What an optimal T2′ certificate looks like

Example 1: triplet carbodiimide with its C–N3 bond stretched to 2.50 Å, in 3-21G

Triplet carbodiimide (CH₂N₂, SMILES N=C=N, with its heavy atoms numbered from the left), with its C–N3 bond stretched from 1.27 to 2.50 Å. Its nuclei are fixed at these points, in Å:
N1 −0.066 −1.608 0
C −0.556 −0.441 0
N3 0.236 1.93 0
H4 0.93 −1.838 0
H5 1.212 2.234 0
We keep 16 electrons in 28 delocalized ROHF/3-21G orbitals of the triplet, and freeze 6 core electrons. They are named by their main parts. Filled in Hartree–Fock: 1 = σ(N1–C) + σ(N1–H4), 2 = s(N3) + σ(N3–H5), 3 = σ(N1–C) − [sp(N1) − p(C)] − σ(N1–H4) + sp(C), 4 = σ(N1–C) + [sp(N1) − p(C)] − σ(N1–H4) − sp(C) − s(N3) + σ(N3–H5), 5 = [sp(N1) − p(C)] − σ(N1–H4) + s(N3) − σ(N3–H5), 6 = πz(N1–C), 7 = [sp(N1) − p(C)] + sp(C) − s(N3). Half filled: 8 = pz(N3), 9 = p(N3). Empty: 10 = π*(N1–C), 11 = πz*(N1–C), 12 = π*(N1–C) + σ*(N1–H4), 13 = σ*(N3–H5), 14 = σ*(N1–C). Outer (empty, and beyond the valence shells): 15–18 = s, px, py, pz on N1; 19–22 = s, px, py, pz on C; 23–26 = s, px, py, pz on N3; 27 = s on H4; 28 = s on H5.

H is the Hamiltonian in these orbitals, defined by its integrals rounded to doubles, and E₀ is its lowest triplet energy, in this finite basis and not the continuum. Energies are in millihartree, measured from the Hartree–Fock energy, rounded to −146.94658 hartree. Hartree–Fock means the solution that our iterations reach, which need not be the lowest. Bounds are proved, rounding errors included, and other numbers are only computed. The bounds are rounded outwards, and the windows between them come from the printed numbers. A solve can stop short of its optimum, usually by under 0.1 millihartree, so two solves of the same program can differ slightly.

A lower bound L comes from a semidefinite program that writes H − L as a sum of squares, plus terms that vanish at this electron number and spin. The P, Q and G conditions supply the squares O†O in which O is a sum of terms a_p a_q (P), of terms a†_p a†_q (Q), or of terms a†_p a_q and a constant (G). The T2′ condition supplies (C + u)†(C + u) + (C + v)(C + v)†, whose three-body parts cancel. Here C is a sum of cubic terms a†_p a_q a_r, and u and v are sums of single annihilators. We take the state with S_z = S, and use the terms of T2′ that change S_z by ½. The dual program minimizes the energy over one- and two-electron density matrices that give the vanishing terms a zero mean and no allowed square a negative one. No real state need have these relaxed density matrices. A square's mean is a quadratic form in its coefficients, so each condition says that this form's matrix has no negative eigenvalue. To write it, we normal-order the terms with respect to Hartree–Fock, and count distinct products of spin-orbital operators as orthonormal.

An upper bound comes from a trial state, for which we try two or more choices of orbitals and starting point, suggested by a rough solve with T2′, and keep the most promising. Apart from the bound, we compute the state's second-order perturbation correction, from a random sample of its terms if there are too many to sum. After the rough solve, each solve starts near the trial state's density matrices or from an earlier solution, so a relaxed value that hardly affects the lower bound can stay too close to the trial state's.

A selected-CI trial state of about 1 million determinants in localized orbitals gives E₀ ≤ −289.4, and second-order perturbation theory would lower its energy by 2.4. P, Q and G give E₀ ≥ −366.8, so the window between the bounds is 77.4 wide. Adding T2′ gives E₀ ≥ −294.4, a window of 5.0.

Where the energy is. The pair energy of two occupied orbitals is the mean of the terms of H that move an electron from each into the empty orbitals.
pair (a selection) | in the trial state | relaxed, with P, Q and G | relaxed, with T2′ too
1,3 | −9.3 | −13.0 | −9.5
1,6 | −13.2 | −18.1 | −13.5
3,3 | −13.7 | −18.4 | −13.9
3,5 | −11.0 | −15.0 | −11.3
3,6 | −13.4 | −17.4 | −13.8
4,5 | −11.4 | −13.8 | −11.7
4,7 | −9.4 | −12.2 | −9.7
5,5 | −11.3 | −14.5 | −11.7
5,6 | −22.4 | −27.3 | −22.7
6,6 | −22.0 | −25.1 | −22.3
6,7 | −14.7 | −16.6 | −15.0
7,7 | −11.3 | −14.3 | −11.7

Where the slack is. The certificate isn't unique, since a conserved quantity such as N̂ times an annihilator can be moved between C and u and v. We move all of those out of C, which makes its coefficients traceless. A block's weight is the sum of its squared coefficients, its rank counts its orthogonal squares that weigh over 1 millihartree, and its slack is the mean of its squares in the trial state. The slacks add up to the window, apart from rounding. With T2′, the ranks can depend on how many squares our solver starts with, and need not be what the optimum requires. With P, Q and G alone:
block | rank | weight | slack
same-spin P | 287 | 25000 | 5.19
opposite-spin P | 346 | 30000 | 11.22
same-spin Q | 9 | 300 | 0.95
opposite-spin Q | 29 | 2200 | 7.36
spin-conserving G | 256 | 41000 | 42.64
spin-flip G | 188 | 11000 | 9.96
With T2′:
block | rank | weight | slack
same-spin P | 77 | 1600 | 0.01
opposite-spin P | 95 | 5300 | 0.06
same-spin Q | 0 | under 1 | 0.00
opposite-spin Q | 3 | 300 | 0.10
spin-conserving G | 24 | 2900 | 0.56
spin-flip G | 16 | 310 | 0.01
T2′ | 65 | 51000 | 4.19

Dressed annihilators. The Hartree–Fock state is annihilated by a_s if s is empty and by a†_s if s is filled. So call a_s the leading term of s, in u if s is empty and in v if it is filled. Let Z be the Gram matrix of the T2′ squares' coefficients, and let W be its block on the leading terms. Column s of Z W⁻¹ defines a square τ_s with the coefficient 1 on the leading term of s and 0 on the other leading terms. With no repulsion, W could be f − μ on the empty orbitals and μ − f on the filled ones, for the Fock matrix f and a Fermi level μ. The table compares them, for the valence orbitals and one outer orbital of each type. It then gives, in thousandths, the trial state's mean of the leading term's square alone (n_s or 1 − n_s, for one spin), its mean of τ_s, and the mean of τ_s at the relaxed density matrices of P, Q and G, where a negative value is a violation. We start the solver with each W_ss near |f_ss − μ|. We stop it once the bound has settled, so a W_ss that hardly affects the bound can still be well off its optimal value.
orbital (a selection) | f_ss | W_ss | leading term alone | τ_s | τ_s, relaxed
1↑ | −1232 | 811 | 8.1 | 0.18 | −6.2
1↓ | −1231 | 754 | 8.1 | 0.20 | −6.7
2↑ | −1154 | 736 | 6.4 | 0.09 | −2.2
2↓ | −928 | 522 | 11.1 | 0.17 | −6.8
3↑ | −793 | 455 | 15.6 | 0.32 | −11.5
3↓ | −792 | 396 | 15.8 | 0.35 | −12.5
4↑ | −580 | 231 | 17.7 | 0.54 | −8.5
4↓ | −529 | 142 | 20.0 | 0.79 | −8.1
5↑ | −513 | 192 | 29.6 | 0.77 | −13.0
5↓ | −486 | 116 | 30.7 | 1.27 | −14.4
6↑ | −471 | 174 | 38.1 | 0.89 | −14.4
6↓ | −470 | 119 | 37.9 | 1.17 | −15.7
7↑ | −461 | 112 | 26.2 | 1.40 | −8.6
7↓ | −438 | 40 | 27.5 | 2.92 | 2.9
8↑ | −525 | 140 | 6.1 | 0.24 | −4.5
8↓ | 210 | 29 | 2.0 | 0.77 | 5.3
9↑ | −517 | 159 | 7.6 | 0.48 | −4.1
9↓ | 208 | 78 | 5.9 | 1.15 | −3.7
10↑ | 174 | 44 | 42.3 | 2.32 | −32.7
10↓ | 183 | 104 | 40.1 | 1.38 | −22.3
11↑ | 230 | 91 | 41.1 | 1.18 | −22.8
11↓ | 232 | 152 | 40.5 | 0.80 | −19.9
12↑ | 555 | 376 | 12.5 | 0.28 | −5.1
12↓ | 556 | 435 | 12.5 | 0.24 | −4.6
13↑ | 540 | 404 | 15.3 | 0.19 | −4.5
13↓ | 592 | 472 | 13.8 | 0.14 | −2.3
14↑ | 930 | 705 | 11.8 | 0.20 | −6.3
14↓ | 931 | 766 | 11.8 | 0.18 | −5.7
15↑ | 2531 | 2242 | 1.3 | 0.04 | −0.4
16↑ | 1577 | 1340 | 1.8 | 0.05 | −0.6
19↑ | 1329 | 1089 | 3.1 | 0.08 | −0.6
20↑ | 972 | 779 | 1.5 | 0.09 | −1.0
27↑ | 990 | 810 | 1.0 | 0.06 | 0.2

Off the diagonal, for spin up:
orbitals (a selection) | f_st | W_st
7,9 (occupied) | 29 | −22
2,4 (occupied) | 27 | 5
4,9 (occupied) | −27 | 38
2,5 (occupied) | −23 | 4
13,28 (empty) | 372 | 321
12,27 (empty) | 352 | 290
12,15 (empty) | −256 | −215
14,21 (empty) | −213 | −170

Double excitations. If the state has the amplitude t on the excitation i↑ j↓ → a↑ b↓, then to first order τ_a needs the term −t a†_b↓ a_j↓ a_i↑ and τ_i the term t a†_j↓ a_b↓ a_a↑, in order to vanish on it. First-order perturbation theory with the diagonal of f gives t = −(ai|bj)/Δ, where Δ = f_aa + f_bb − f_ii − f_jj. The trial state's counterpart is ⟨a†_a↑ a†_b↓ a_j↓ a_i↑⟩.
i,j → a,b (a selection) | (ai|bj) | Δ | first-order t | trial state | coefficient in τ_a | in τ_i
2,2 → 13,13 | 101 | 3214 | −0.031 | −0.039 | 0.031 | −0.037
2,4 → 13,13 | 52 | 2815 | −0.018 | −0.027 | 0.023 | −0.019
3,3 → 12,12 | 93 | 2696 | −0.034 | −0.043 | 0.039 | −0.038
3,6 → 14,11 | 69 | 2425 | −0.028 | −0.025 | 0.026 | −0.027
4,2 → 13,13 | 52 | 2640 | −0.020 | −0.027 | 0.021 | −0.026
4,4 → 10,10 | 33 | 1466 | −0.023 | −0.032 | 0.037 | −0.042
4,4 → 13,13 | 71 | 2241 | −0.032 | −0.043 | 0.045 | −0.046
4,5 → 10,10 | 41 | 1423 | −0.029 | −0.039 | 0.043 | −0.045
4,5 → 13,13 | −45 | 2198 | 0.020 | 0.028 | −0.030 | 0.030
4,6 → 10,11 | −38 | 1456 | 0.026 | 0.027 | −0.034 | 0.034
5,4 → 10,10 | 41 | 1399 | −0.029 | −0.038 | 0.041 | −0.045
5,4 → 13,13 | −45 | 2174 | 0.021 | 0.028 | −0.030 | 0.033
5,5 → 10,10 | 79 | 1356 | −0.058 | −0.074 | 0.069 | −0.085
5,6 → 10,11 | −81 | 1389 | 0.058 | 0.061 | −0.072 | 0.084
6,4 → 11,10 | −38 | 1413 | 0.027 | 0.025 | −0.026 | 0.034
6,5 → 11,10 | −81 | 1370 | 0.059 | 0.061 | −0.059 | 0.080
6,6 → 11,11 | 145 | 1403 | −0.103 | −0.123 | 0.114 | −0.160
6,7 → 11,10 | −34 | 1322 | 0.026 | 0.029 | −0.027 | 0.039
7,6 → 10,11 | −34 | 1337 | 0.025 | 0.026 | −0.029 | 0.041
7,7 → 10,10 | 50 | 1256 | −0.040 | −0.065 | 0.080 | −0.112
7,7 → 11,11 | 37 | 1361 | −0.027 | −0.042 | 0.056 | −0.077
8,2 → 13,8 | 36 | 2203 | −0.016 | −0.031 | 0.030 | −0.037
9,2 → 13,9 | 36 | 2193 | −0.016 | −0.031 | 0.030 | −0.030

Other terms. These are the largest coefficients of a†_p↓ a_q↓ a_r↑ in some of the τ_s for spin up. Before each we give the integral (sr|pq), to which its product with a†_s contributes.

τ_4:
p,q,r | (sr|pq) | coefficient
19,7,19 | −28 | 0.12
19,19,7 | −110 | 0.11
28,13,28 | −46 | 0.11
21,21,7 | −89 | 0.10
7,7,7 | −84 | 0.10
23,9,25 | −11 | 0.09
28,28,13 | −79 | 0.09
27,12,27 | 16 | −0.09

τ_6:
p,q,r | (sr|pq) | coefficient
18,18,11 | 151 | −0.27
6,11,11 | 145 | −0.16
19,19,11 | −92 | 0.16
17,17,11 | 120 | −0.16
15,15,11 | 124 | −0.15
6,6,11 | 75 | −0.15
18,11,18 | 69 | −0.15
11,6,11 | 145 | −0.14

τ_7:
p,q,r | (sr|pq) | coefficient
19,7,19 | 50 | −0.21
28,28,13 | −48 | 0.16
21,21,7 | 406 | −0.14
19,19,7 | 436 | −0.14
19,22,11 | −43 | 0.14
19,20,10 | −41 | 0.14
19,4,19 | −28 | 0.13
21,19,7 | 43 | −0.13

τ_11:
p,q,r | (sr|pq) | coefficient
7,11,7 | 37 | 0.22
19,11,19 | 25 | 0.21
19,22,7 | −43 | −0.20
11,11,11 | 539 | 0.20
6,6,11 | 490 | 0.18
6,11,6 | 145 | 0.17
3,11,3 | 34 | 0.16
1,11,1 | 38 | 0.16

How the squares rebuild H. The term a†_s↑ a†_p↓ a_q↓ a_r↑ has the coefficient (sr|pq) in H. The T2′ squares supply it through products of a cubic term with a single operator from u or v, which can carry any of the four indices, and through products of two cubic terms. Up to rounding, the parts in each row add up to the integral.
integral (a selection) | value | single s | single r | single p | single q | two cubic terms | P | Q and G
(1,3|1,3) | 118 | 30 | 8 | 29 | 8 | 14 | 0 | 29
(2,8|2,8) | 114 | 69 | 1 | 29 | 5 | 5 | 0 | 5
(2,8|23,26) | 95 | 64 | 2 | 1 | 19 | 6 | 3 | 0
(2,9|2,9) | 113 | 68 | 1 | 32 | 7 | 0 | 0 | 5
(2,13|2,13) | 101 | 27 | 16 | 24 | 18 | 4 | 2 | 8
(4,5|4,5) | 117 | 15 | 9 | 16 | 9 | 48 | 0 | 20
(6,11|6,11) | 145 | 29 | 12 | 21 | 20 | 39 | 1 | 24
(8,26|8,26) | 149 | 4 | 58 | 2 | 63 | 4 | 8 | 10
(9,25|9,25) | 134 | 4 | 53 | 1 | 58 | 3 | 5 | 11
(23,26|23,26) | 92 | 5 | 19 | 3 | 14 | −3 | 54 | 0

Example 2: the aminomethyl radical with its H3–C–N–H5 dihedral at 120°, in 6-31G

The definitions and methods carry over from above, with every symbol now referring to this example.

The aminomethyl radical (CH₄N, SMILES [CH2]N), turned about its C–N bond so that the dihedral H3–C–N–H5 is 120° (from 41°). Its nuclei are fixed at these points, in Å:
C 0.08 −0.06 −0.725
N −0.096 −0.038 0.657
H3 −0.684 −0.558 −1.292
H4 0.562 0.797 −1.155
H5 0.649 −0.484 1.174
H6 −0.331 0.872 1.028
We keep 13 electrons in 24 localized ROHF/6-31G orbitals of the doublet, and freeze 4 core electrons. Filled in Hartree–Fock: 1 = σ(C–N), 2 = σ(C–H3), 3 = σ(C–H4), 4 = sp(N), 5 = σ(N–H5), 6 = σ(N–H6). Half filled: 7 = p(C). Empty: 8 = σ*(C–N), 9 = σ*(C–H3), 10 = σ*(C–H4), 11 = σ*(N–H5), 12 = σ*(N–H6). Outer (empty, and beyond the valence shells): 13–16 = s, px, py, pz on C; 17–20 = s, px, py, pz on N; 21 = s on H3; 22 = s on H4; 23 = s on H5; 24 = s on H6.

H is the Hamiltonian in these orbitals, defined by its integrals rounded to doubles, and E₀ is its lowest doublet energy, in this finite basis and not the continuum. Energies are in millihartree, measured from the Hartree–Fock energy, rounded to −94.53529 hartree.

A selected-CI trial state of about 500,000 determinants in localized orbitals gives E₀ ≤ −207.0, and second-order perturbation theory would lower its energy by 2.2. P, Q and G give E₀ ≥ −268.4, so the window between the bounds is 61.4 wide. Adding T2′ gives E₀ ≥ −210.5, a window of 3.5.

Where the energy is.
pair (a selection) | in the trial state | relaxed, with P, Q and G | relaxed, with T2′ too
1,1: σ(C–N), σ(C–N) | −14.4 | −19.5 | −14.6
1,4: σ(C–N), sp(N) | −11.2 | −14.4 | −11.6
1,6: σ(C–N), σ(N–H6) | −7.8 | −9.7 | −8.0
2,2: σ(C–H3), σ(C–H3) | −17.7 | −22.3 | −17.9
2,3: σ(C–H3), σ(C–H4) | −6.0 | −7.6 | −6.3
3,3: σ(C–H4), σ(C–H4) | −17.8 | −22.6 | −18.0
4,4: sp(N), sp(N) | −10.5 | −13.5 | −10.7
4,5: sp(N), σ(N–H5) | −11.4 | −14.1 | −11.7
4,6: sp(N), σ(N–H6) | −11.3 | −14.0 | −11.7
5,5: σ(N–H5), σ(N–H5) | −17.9 | −22.9 | −18.1
5,6: σ(N–H5), σ(N–H6) | −8.3 | −10.0 | −8.6
6,6: σ(N–H6), σ(N–H6) | −18.0 | −23.2 | −18.2

Where the slack is. With P, Q and G alone:
block | rank | weight | slack
same-spin P | 241 | 16000 | 4.37
opposite-spin P | 283 | 21000 | 7.99
same-spin Q | 1 | 86 | 0.23
opposite-spin Q | 15 | 1600 | 3.93
spin-conserving G | 202 | 31000 | 37.16
spin-flip G | 145 | 8600 | 7.65
With T2′:
block | rank | weight | slack
same-spin P | 103 | 3100 | 0.01
opposite-spin P | 123 | 7900 | 0.07
same-spin Q | 0 | under 1 | 0.00
opposite-spin Q | 2 | 160 | 0.03
spin-conserving G | 21 | 1800 | 0.43
spin-flip G | 18 | 170 | 0.00
T2′ | 52 | 33000 | 2.87

Dressed annihilators. Here W is nearly singular, so in forming the τ_s we don't count the leading term of 7↓.
orbital (a selection) | f_ss | W_ss | leading term alone | τ_s | τ_s, relaxed
1↑ σ(C–N) | −878 | 643 | 14.0 | 0.25 | −8.5
1↓ σ(C–N) | −851 | 509 | 15.2 | 0.31 | −10.7
2↑ σ(C–H3) | −705 | 526 | 12.6 | 0.21 | −5.3
2↓ σ(C–H3) | −661 | 371 | 15.5 | 0.30 | −6.7
3↑ σ(C–H4) | −712 | 527 | 12.7 | 0.21 | −5.2
3↓ σ(C–H4) | −671 | 378 | 15.3 | 0.30 | −6.2
4↑ sp(N) | −431 | 207 | 11.8 | 0.39 | −1.7
4↓ sp(N) | −426 | 111 | 13.7 | 0.92 | 14.8
5↑ σ(N–H5) | −806 | 587 | 13.1 | 0.21 | −6.1
5↓ σ(N–H5) | −793 | 486 | 14.4 | 0.29 | −8.0
6↑ σ(N–H6) | −815 | 594 | 13.1 | 0.21 | −6.0
6↓ σ(N–H6) | −802 | 495 | 14.1 | 0.27 | −7.7
7↑ p(C) | −381 | 201 | 12.9 | 0.30 | −3.4
7↓ p(C) | 181 | 13 | 9.3 | – | –
8↑ σ*(C–N) | 668 | 350 | 14.1 | 0.27 | −9.4
8↓ σ*(C–N) | 700 | 487 | 12.5 | 0.18 | −7.0
9↑ σ*(C–H3) | 660 | 390 | 11.8 | 0.17 | −4.5
9↓ σ*(C–H3) | 689 | 520 | 10.7 | 0.12 | −2.7
10↑ σ*(C–H4) | 657 | 385 | 12.1 | 0.19 | −4.6
10↓ σ*(C–H4) | 684 | 515 | 10.9 | 0.13 | −3.0
11↑ σ*(N–H5) | 618 | 332 | 11.6 | 0.30 | −3.4
11↓ σ*(N–H5) | 626 | 440 | 11.1 | 0.15 | −2.7
12↑ σ*(N–H6) | 620 | 333 | 11.7 | 0.31 | −3.5
12↓ σ*(N–H6) | 628 | 441 | 11.2 | 0.15 | −2.8
13↑ outer s(C) | 1045 | 808 | 1.5 | 0.06 | −0.6
14↑ outer px(C) | 812 | 578 | 4.1 | 0.09 | −0.8
17↑ outer s(N) | 1537 | 1245 | 1.6 | 0.06 | −0.5
18↑ outer px(N) | 1052 | 785 | 5.7 | 0.09 | −1.0
21↑ outer s(H3) | 878 | 650 | 1.3 | 0.04 | 0.1

Off the diagonal, for spin up:
orbitals (a selection) | f_st | W_st
1,5 (occupied) | −162 | 139
1,6 (occupied) | −159 | 136
5,6 (occupied) | −148 | 131
2,3 (occupied) | −125 | 114
9,21 (empty) | 408 | 345
10,22 (empty) | 406 | 344
11,23 (empty) | 404 | 334
8,16 (empty) | −197 | −150

Double excitations.
i,j → a,b (a selection) | (ai|bj) | Δ | first-order t | trial state | coefficient in τ_a | in τ_i
1,1 → 8,8: σ(C–N), σ(C–N) → σ*(C–N), σ*(C–N) | 166 | 3097 | −0.054 | −0.068 | 0.067 | −0.064
1,6 → 8,12: σ(C–N), σ(N–H6) → σ*(C–N), σ*(N–H6) | −58 | 2976 | 0.019 | 0.020 | −0.020 | 0.019
2,2 → 9,9: σ(C–H3), σ(C–H3) → σ*(C–H3), σ*(C–H3) | 155 | 2715 | −0.057 | −0.079 | 0.073 | −0.067
2,2 → 21,21: σ(C–H3), σ(C–H3) → outer s(H3), outer s(H3) | 74 | 3126 | −0.024 | −0.026 | 0.024 | −0.021
3,3 → 10,10: σ(C–H4), σ(C–H4) → σ*(C–H4), σ*(C–H4) | 156 | 2724 | −0.057 | −0.079 | 0.073 | −0.068
3,3 → 22,22: σ(C–H4), σ(C–H4) → outer s(H4), outer s(H4) | 76 | 3120 | −0.024 | −0.027 | 0.026 | −0.022
4,4 → 18,18: sp(N), sp(N) → outer px(N), outer px(N) | 82 | 2968 | −0.028 | −0.033 | 0.034 | −0.024
4,6 → 18,12: sp(N), σ(N–H6) → outer px(N), σ*(N–H6) | 65 | 2913 | −0.022 | −0.024 | 0.024 | −0.018
5,5 → 11,11: σ(N–H5), σ(N–H5) → σ*(N–H5), σ*(N–H5) | 169 | 2843 | −0.059 | −0.077 | 0.068 | −0.069
5,5 → 23,23: σ(N–H5), σ(N–H5) → outer s(H5), outer s(H5) | 71 | 3412 | −0.021 | −0.021 | 0.013 | −0.018
5,6 → 11,12: σ(N–H5), σ(N–H6) → σ*(N–H5), σ*(N–H6) | 58 | 2854 | −0.020 | −0.020 | 0.016 | −0.017
6,4 → 12,18: σ(N–H6), sp(N) → σ*(N–H6), outer px(N) | 65 | 2920 | −0.022 | −0.024 | 0.021 | −0.022
6,5 → 12,11: σ(N–H6), σ(N–H5) → σ*(N–H6), σ*(N–H5) | 58 | 2854 | −0.020 | −0.020 | 0.016 | −0.017
6,6 → 24,24: σ(N–H6), σ(N–H6) → outer s(H6), outer s(H6) | 71 | 3425 | −0.021 | −0.022 | 0.013 | −0.019
7,1 → 8,7: p(C), σ(C–N) → σ*(C–N), p(C) | 24 | 2081 | −0.012 | −0.027 | 0.027 | −0.024
7,2 → 9,7: p(C), σ(C–H3) → σ*(C–H3), p(C) | 25 | 1883 | −0.013 | −0.034 | 0.032 | −0.031
7,2 → 15,9: p(C), σ(C–H3) → outer py(C), σ*(C–H3) | 46 | 2557 | −0.018 | −0.021 | 0.024 | −0.019
7,3 → 10,7: p(C), σ(C–H4) → σ*(C–H4), p(C) | 26 | 1890 | −0.014 | −0.035 | 0.032 | −0.032
7,3 → 14,10: p(C), σ(C–H4) → outer px(C), σ*(C–H4) | −51 | 2548 | 0.020 | 0.023 | −0.026 | 0.021

Other terms.

τ_1, led by σ(C–N):
p,q,r | (sr|pq) | coefficient
9,9,8: σ*(C–H3), σ*(C–H3), σ*(C–N) | 90 | −0.09
10,10,8: σ*(C–H4), σ*(C–H4), σ*(C–N) | 90 | −0.08
4,4,8: sp(N), sp(N), σ*(C–N) | −134 | 0.08
11,11,8: σ*(N–H5), σ*(N–H5), σ*(C–N) | −115 | 0.08
16,16,8: outer pz(C), outer pz(C), σ*(C–N) | 65 | −0.08
7,7,8: p(C), p(C), σ*(C–N) | 92 | −0.08
2,2,8: σ(C–H3), σ(C–H3), σ*(C–N) | 89 | −0.08
12,12,8: σ*(N–H6), σ*(N–H6), σ*(C–N) | −116 | 0.08

τ_3, led by σ(C–H4):
p,q,r | (sr|pq) | coefficient
22,10,22: outer s(H4), σ*(C–H4), outer s(H4) | −73 | 0.18
22,22,10: outer s(H4), outer s(H4), σ*(C–H4) | −108 | 0.15
22,22,3: outer s(H4), outer s(H4), σ(C–H4) | 496 | −0.15
10,10,3: σ*(C–H4), σ*(C–H4), σ(C–H4) | 641 | −0.11
10,10,10: σ*(C–H4), σ*(C–H4), σ*(C–H4) | −6 | 0.09
3,3,3: σ(C–H4), σ(C–H4), σ(C–H4) | 697 | −0.08
22,3,22: outer s(H4), σ(C–H4), outer s(H4) | 76 | −0.08
22,10,10: outer s(H4), σ*(C–H4), σ*(C–H4) | −31 | 0.07

τ_4, led by sp(N):
p,q,r | (sr|pq) | coefficient
4,4,4: sp(N), sp(N), sp(N) | 686 | −0.12
18,18,4: outer px(N), outer px(N), sp(N) | 520 | −0.11
4,7,4: sp(N), p(C), sp(N) | 28 | −0.09
19,19,4: outer py(N), outer py(N), sp(N) | 487 | −0.09
3,3,4: σ(C–H4), σ(C–H4), sp(N) | 262 | 0.09
7,7,4: p(C), p(C), sp(N) | 308 | 0.08
22,22,10: outer s(H4), outer s(H4), σ*(C–H4) | −26 | 0.08
7,18,4: p(C), outer px(N), sp(N) | 30 | −0.08

τ_7, led by p(C):
p,q,r | (sr|pq) | coefficient
7,7,7: p(C), p(C), p(C) | 562 | −0.14
14,14,7: outer px(C), outer px(C), p(C) | 439 | −0.12
13,13,7: outer s(C), outer s(C), p(C) | 418 | −0.12
4,7,4: sp(N), p(C), sp(N) | 5 | 0.12
15,15,7: outer py(C), outer py(C), p(C) | 431 | −0.11
20,7,20: outer pz(N), p(C), outer pz(N) | 3 | 0.11
21,7,21: outer s(H3), p(C), outer s(H3) | 4 | 0.10
6,7,6: σ(N–H6), p(C), σ(N–H6) | 13 | 0.10

How the squares rebuild H.
integral (a selection) | value | single s | single r | single p | single q | two cubic terms | P | Q and G
(1,4|1,4) | 43 | 3 | 6 | 1 | 3 | 0 | 0 | 29
(1,8|1,8) | 166 | 39 | 27 | 31 | 35 | 7 | 2 | 25
(2,9|7,15) | 46 | 11 | 8 | 0 | 16 | 4 | 1 | 6
(2,21|9,21) | −72 | −18 | −16 | 0 | −22 | 1 | −17 | −1
(3,10|7,14) | −51 | −12 | −9 | 0 | −17 | −6 | −1 | −6
(3,22|10,22) | −73 | −19 | −16 | 0 | −22 | 2 | −17 | −1
(6,12|6,12) | 169 | 39 | 28 | 32 | 36 | 1 | 11 | 21
(11,23|11,23) | 90 | −3 | −6 | −2 | −6 | −6 | 112 | 1
(12,24|12,24) | 89 | −3 | −6 | −2 | −5 | −7 | 111 | 1